Four estimates tested against bounds for the Bose–Hubbard model on a tetrahedron

The bonds ⟨ij⟩ are 1–2, 1–3, 1–4, 2–3, 2–4, 3–4. N bosons have H = −Σ t(bᵢ†bⱼ + bⱼ†bᵢ) + Σ U nᵢ(nᵢ − 1)/2. On which side of the lowest eigenvalue E₀ do the usual estimates from three moments of a state φ fall?
  (a) N = 4; t = 2; U = −1; φ is built from a configuration of lowest energy
  (b) N = 4; t = 3; U = 1; φ is spread over all configurations

Bounds are rounded outwards (lower ones down, upper ones up), while estimates and Ritz values are rounded to the nearest. Percentages come from the rounded numbers as printed.

(a) Use the symmetric wavefunction ψ of the N positions, labelled by the sites' occupations. A hop from a site with n bosons then carries a factor n. No off-diagonal element is positive, so by Perron–Frobenius some ground state is nonnegative and has every symmetry. Up to the site permutations (1 2 3 4) and (1 2), the amplitudes (with their weights) are ψ₁ on 4000 (4), ψ₂ on 3100 (48), ψ₃ on 2200 (36), ψ₄ on 2110 (144), ψ₅ on 1111 (24). The weight w counts the configurations that share an amplitude, times N!/Π nᵢ!. H is symmetric for the squared norm Σ wψ², and ⟨H⟩ = Σ wψ(Hψ)/Σ wψ². On the amplitudes, H acts as
  (Hψ)₁ = −6ψ₁ − 24ψ₂
  (Hψ)₂ = −2ψ₁ − 7ψ₂ − 6ψ₃ − 12ψ₄
  (Hψ)₃ = −8ψ₂ − 2ψ₃ − 16ψ₄
  (Hψ)₄ = −4ψ₂ − 4ψ₃ − 13ψ₄ − 4ψ₅
  (Hψ)₅ = −24ψ₄

φ = (1, 0, 0, 0, 0) has Hφ = (−6, −2, 0, 0, 0) and H²φ = (84, 26, 16, 8, 0). Its means of H, H² and H³ are −24/4, 336/4, −4512/4, so its energy is η = −6, with variance σ² = 48 and third central moment κ = −48. In the span of φ and Hφ, the Ritz values are η + y ± √(y² + σ²) with y = κ/(2σ²), here −13/2 ± √(1/4 + 48) ≈ −13.446, 0.446, and φ's squared overlap with the lower state is p = [1 + y/√(y² + σ²)]/2 ≈ 0.464.

For any positive ψ, the lowest level is a weighted average of the entry-by-entry ratios Hψ/ψ, as the overlap of ψ with that nonnegative ground state shows. So the least ratio is a lower bound (Barta), while ⟨H⟩ is an upper bound. ψ = (60, 49, 46, 43, 41) gives Hψ = (−1536, −1255, −1172, −1103, −1032), with ratios of about −25.6, −25.61, −25.48, −25.65, −25.17. The least gives E₀ ≥ −1103/43 ≥ −25.6512, and ⟨H⟩ = (−368640 − 2951760 − 1940832 − 6829776 − 1015488)/(14400 + 115248 + 76176 + 266256 + 40344) ≤ −25.5774.

Hence −25.6512 ≤ E₀ ≤ −25.5774, a gap of 0.38% of the trial energy's depth below the best unsymmetrized configuration (at −6). Numerically (uncertified) E₀ ≈ −25.5780, so the lower bound has over 99% of the slack.

Set against that enclosure, the estimates from φ (with the Ritz values and p unrounded) are
  Weinstein, η − σ: −12.928, above E₀
  Temple, η − σ²/(β − η) with the upper Ritz value for β: −13.446, above E₀
  Davidson, which multiplies the lower Ritz value's gain on η by 2 − p: −17.437, above E₀
  connected moments, η − σ⁴/κ: 42.000, above E₀
Temple's formula has returned the lower Ritz value, an upper bound: it needs a β that is at most the second level. Weinstein's interval η ± σ always holds some level, but here not the lowest.

(b) Now
  (Hψ)₁ = 6ψ₁ − 36ψ₂
  (Hψ)₂ = −3ψ₁ − 3ψ₂ − 9ψ₃ − 18ψ₄
  (Hψ)₃ = −12ψ₂ + 2ψ₃ − 24ψ₄
  (Hψ)₄ = −6ψ₂ − 6ψ₃ − 17ψ₄ − 6ψ₅
  (Hψ)₅ = −36ψ₄

φ = (1, 1, 1, 1, 1) has Hφ = (−30, −33, −34, −35, −36) and H²φ = (1008, 1125, 1168, 1213, 1260). Its means of H, H² and H³ are −8832/256, 304992/256, −10534752/256, so η = −69/2, with σ² = 9/8 and κ = 459/16. The Ritz values are −87/4 ± √(2601/16 + 9/8) ≈ −34.544, −8.956, and p ≈ 0.998.

ψ = (41, 46, 48, 50, 52) gives Hψ = (−1410, −1593, −1656, −1726, −1800), with ratios of about −34.39, −34.63, −34.5, −34.52, −34.62. The least gives E₀ ≥ −1593/46 ≥ −34.6305, and ⟨H⟩ = (−231240 − 3517344 − 2861568 − 12427200 − 2246400)/(6724 + 101568 + 82944 + 360000 + 64896) ≤ −34.5441.

Hence −34.6305 ≤ E₀ ≤ −34.5441, a gap of 0.25% of the trial energy's depth below the best unsymmetrized configuration (at 0). Numerically E₀ ≈ −34.5442, so the lower bound has over 99% of the slack.

Set against that enclosure, the estimates from φ (with the Ritz values and p unrounded) are
  Weinstein: −35.561, below E₀
  Temple: −34.544, above E₀
  Davidson: −34.54412, undecided
  connected moments: −34.54412, undecided